Five strictly correlated electrons in a harmonic wire

On a continuous line, ρ is the density of oscillator levels of unit length, occupied by 1 in n = 0, 1 in n = 1, 1 in n = 2 and 2 in n = 3. Pairs at distance d repel with w = 1/d. V is the least mean repulsion of any plan, a joint distribution of the five positions with density ρ.

Bounds on the repulsion are rounded outwards (lower ones down, upper ones up), but the terms of a sum to the nearest. Gaps come from the printed numbers.

Let N(x) be the mean number to the left of x. For falling, convex w, Seidl's plan is optimal (Colombo, De Pascale and Di Marino): draw t uniformly from (0, 1), and put the electrons where N(x) = t, t + 1, t + 2, t + 3 and t + 4. It keeps the count in every interval as steady as whole numbers allow. Here the electrons' territories meet at x = −1.57, −0.50, 0.50 and 1.57.

To bound its energy, cut t into K equal slices. Since w is convex, a pair's mean repulsion in a slice is at least w at its mean distance (Jensen), and at most the chord of w there, drawn across all distances that the positions' ranges allow (w at the least, if they are unbounded). For K = 5, with the chords from unrounded positions:
t | ranges of the positions | mean positions | repulsion ≥ | ≤
0 to 0.2 | −∞ to −2.42, −1.57 to −1.34, −0.50 to −0.33, 0.50 to 0.67, 1.57 to 1.77 | −2.703, −1.459, −0.416, 0.588, 1.672 | 0.804 + 0.437 + 0.304 + 0.229 + 0.959 + 0.489 + 0.319 + 0.996 + 0.479 + 0.923 ≥ 5.93 | 6.56
0.2 to 0.4 | −2.42 to −2.16, −1.34 to −1.08, −0.33 to −0.12, 0.67 to 0.86, 1.77 to 1.95 | −2.28, −1.21, −0.22, 0.76, 1.86 | 0.935 + 0.485 + 0.329 + 0.242 + 1.010 + 0.508 + 0.326 + 1.020 + 0.481 + 0.909 ≥ 6.24 | 6.46
0.4 to 0.6 | −2.16 to −1.95, −1.08 to −0.86, −0.12 to 0.12, 0.86 to 1.08, 1.95 to 2.16 | −2.053, −0.963, 0.000, 0.963, 2.053 | 0.917 + 0.487 + 0.332 + 0.244 + 1.038 + 0.519 + 0.332 + 1.038 + 0.487 + 0.917 ≥ 6.31 | 6.53
0.6 to 0.8 | −1.95 to −1.77, −0.86 to −0.67, 0.12 to 0.33, 1.08 to 1.34, 2.16 to 2.42 | −1.86, −0.76, 0.22, 1.21, 2.28 | 0.909 + 0.481 + 0.326 + 0.242 + 1.020 + 0.508 + 0.329 + 1.010 + 0.485 + 0.935 ≥ 6.24 | 6.46
0.8 to 1 | −1.77 to −1.57, −0.67 to −0.50, 0.33 to 0.50, 1.34 to 1.57, 2.42 to ∞ | −1.672, −0.588, 0.416, 1.459, 2.703 | 0.923 + 0.479 + 0.319 + 0.229 + 0.996 + 0.489 + 0.304 + 0.959 + 0.437 + 0.804 ≥ 5.93 | 6.56

Averaging over the slices, with the last upper bound standing for V in gap/V:
K | V ≥ | V ≤ | gap/V | time
1 | 6.12 | no bound | – | 0.03 s
2 | 6.12 | 8.67 | 42% | 0.04 s
5 | 6.130 | 6.514 | 6.3% | 0.08 s
20 | 6.140 | 6.174 | 0.55% | 0.3 s
100 | 6.14178 | 6.14465 | 0.047% | 2 s
500 | 6.14192 | 6.14226 | 0.0055% | 8 s

The dual certificate is the Kantorovich potential u, whose slope at x is the leftward force from the other electrons when one is at x. With u(−∞) = 0, uncertified and from unrounded positions:
x | ρ | N(x) | the others | u′ | u
−3 | 0.11 | 0.024 | −1.5, −0.5, 0.5, 1.6 | 0.76 | 1.60
−2.5 | 0.50 | 0.158 | −1.4, −0.4, 0.6, 1.7 | 1.19 | 2.09
−2 | 1.0 | 0.552 | −0.9, 0.1, 1.0, 2.1 | 1.24 | 2.72
−1.5 | 0.89 | 1.066 | −2.8, −0.4, 0.6, 1.6 | 0.60 | 3.30
−1 | 0.86 | 1.466 | −2.1, 0.0, 0.9, 2.0 | 0.62 | 3.56
−0.5 | 1.2 | 2.004 | −3.4, −1.6, 0.5, 1.6 | 0.22 | 3.84
0 | 0.85 | 2.500 | −2.1, −1.0, 1.0, 2.1 | 0.00 | 3.85
0.5 | 1.2 | 2.996 | −1.6, −0.5, 1.6, 3.4 | −0.22 | 3.84
1 | 0.86 | 3.534 | −2.0, −0.9, 0.0, 2.1 | −0.62 | 3.56
1.5 | 0.89 | 3.934 | −1.6, −0.6, 0.4, 2.8 | −0.60 | 3.30
2 | 1.0 | 4.448 | −2.1, −1.0, −0.1, 0.9 | −1.24 | 2.72
2.5 | 0.50 | 4.842 | −1.7, −0.6, 0.4, 1.4 | −1.19 | 2.09
3 | 0.11 | 4.976 | −1.6, −0.5, 0.5, 1.5 | −0.76 | 1.60